Enclosing the natural occupation numbers of cycl[3.3.3]azine

Cycl[3.3.3]azine, C₁₂H₉N, has the SMILES C1=CC2=CC=CC3=CC=CC(=C1)N23, whose order numbers its heavy atoms. It is held planar, with these (y, z) in Å and their images under y → −y: C1 (2.43, 1.40), C2 (2.44, 0.02), C3 (1.22, −0.71), C4 (1.20, −2.12), C5 (0, −2.81), C10 (−1.23, 2.10), C11 (0, 1.41), N13 (0, 0). Hydrogens lie on the outer bisectors, with C–H = 1.09 Å. Ĥ is the Coulomb Hamiltonian of 14 π electrons (74 more are frozen) in 10 orbitals: π₁² π₂² π₃² π₄² π₅² π₆² π₇² of Hartree–Fock (RHF) in 6-31G, and the lowest 3 of the 6 virtual π combinations closest to the STO-3G space. Its rounded integrals define a finite-basis problem, not the continuum one. Energies are in mEh, with totals counted from E(RHF) = −513.874 Eh. The Fock levels are π₁ −629 (46% on N13), π₂ −471, π₃ −469 (17% each on C2 and C8), π₄ −413 (28% on N13), π₅ −349, π₆ −349, π₇ −192, π₈ 136 (19% on N13), π₉ 203 and π₁₀ 203. Percentages are uncertified weights of orbitals on atoms and, below, of vectors in excitations i → a of the RHF determinant (only the largest are listed).

ψ is the lowest of 2510 ¹A₁ states (in C₂v), and n₁ ≥ … ≥ n₁₀ are the eigenvalues of its spin-summed one-electron density matrix. Given sharp floors L under its energy and β under the next level, bound them from the energies E and occupations of trial states φ: configuration interaction truncated by excitation rank. Bounds are rounded outwards. Widths are taken from the printed bounds; other table entries, intermediate steps and diagnostics use unrounded values.

As an exception, sums of occupations come from their rounded bounds. The margin (±) from Weyl's inequality is rounded up.

The second ¹A₁ level (72% π₇ → π₉), rounded down, is β = 174. A verified Cholesky factorization of Ĥ − β plus a rank-one term proves that only ψ lies below it (this step needs the whole matrix, and is not timed below). A converged Temple bound gives L ≈ −51.120. By Eckart, the angle between φ and ψ has sin²θ ≤ (E − L)/(β − L). Half of any orbital's occupation is a probability, sin²α, and no measurement separates two states by more than their angle, so α moves by at most θ. By min–max this holds for each n_k.

CISD lies 3.4386 above L, so θ ≤ arcsin √(3.4386/225.120) ≈ 0.1240. Its n₈ = 0.0401 has α = 0.1421, so ψ's lies between 2 sin²(0.1421 − θ) and 2 sin²(0.1421 + θ), in [0.0006, 0.1382]. Its n₇ = 1.9695 has α = 1.4470, so ψ's lies between 2 sin²(1.4470 − θ) and 2, in [1.879, 2]. Weyl's inequality with the trace distance gives only n₈ = 0.0401 ± 0.248, which does not even prove it positive. The last column divides by the uncertified true n₈ = 0.0493.
φ | dimension | ms to find φ | E − L | θ ≤ | true θ (uncertified) | n₇ of φ | of ψ | n₈ of φ | of ψ | width/n₈
RHF | 1 | <0.1 | 51.1 | 0.497 | 0.26 | 2 | [1.545, 2] | 0 | [0, 0.455] | 9.2
CISD | 133 | 1 | 3.44 | 0.124 | 0.057 | 1.9695 | [1.879, 2] | 0.0401 | [0.0006, 0.1382] | 2.8
CISDT | 600 | 22 | 1.43 | 0.0799 | 0.032 | 1.9632 | [1.908, 1.994] | 0.0458 | [0.010, 0.106] | 1.9
CISDTQ | 1518 | 340 | 0.0459 | 0.0143 | 0.0048 | 1.9598 | [1.951, 1.968] | 0.0491 | [0.040, 0.059] | 0.39
CISDTQ5 | 2256 | 1300 | 0.00810 | 0.00600 | 0.0019 | 1.9597 | [1.9562, 1.9630] | 0.0492 | [0.0455, 0.0531] | 0.15

With CISDTQ5's θ ≤ 0.00600:
occupation | φ's natural orbital | in φ | α | in ψ
n₁ | 81% π₁ | 1.9966 | 1.5298 | [1.9955, 1.9976]
n₂ | 93% π₃ | 1.9922 | 1.5081 | [1.9905, 1.9936]
n₃ | 95% π₂ | 1.9921 | 1.5078 | [1.9905, 1.9936]
n₄ | 59% π₅ | 1.9757 | 1.4604 | [1.9730, 1.9783]
n₅ | 50% π₄ | 1.9749 | 1.4584 | [1.9721, 1.9775]
n₆ | 93% π₆ | 1.9748 | 1.4583 | [1.9720, 1.9775]
n₇ | 100% π₇ | 1.9597 | 1.4283 | [1.9562, 1.9630]
n₈ | 100% π₈ | 0.0492 | 0.1576 | [0.0455, 0.0531]
n₉ | 100% π₉ | 0.0425 | 0.1462 | [0.0390, 0.0460]
n₁₀ | 100% π₁₀ | 0.0423 | 0.1460 | [0.0389, 0.0459]

The weak occupations, from n₈ on, add up to [0.123, 0.145], while 14 less the others gives [0.118, 0.151]. Between 0.02 and 1.98, a common rule for choosing active orbitals, lie n₄ to n₁₀, and provably no others. Lowering L by 0.1 would widen n₈ to [0.036, 0.064], by 1 to [0.016, 0.100] and by 10 to [0, 0.256].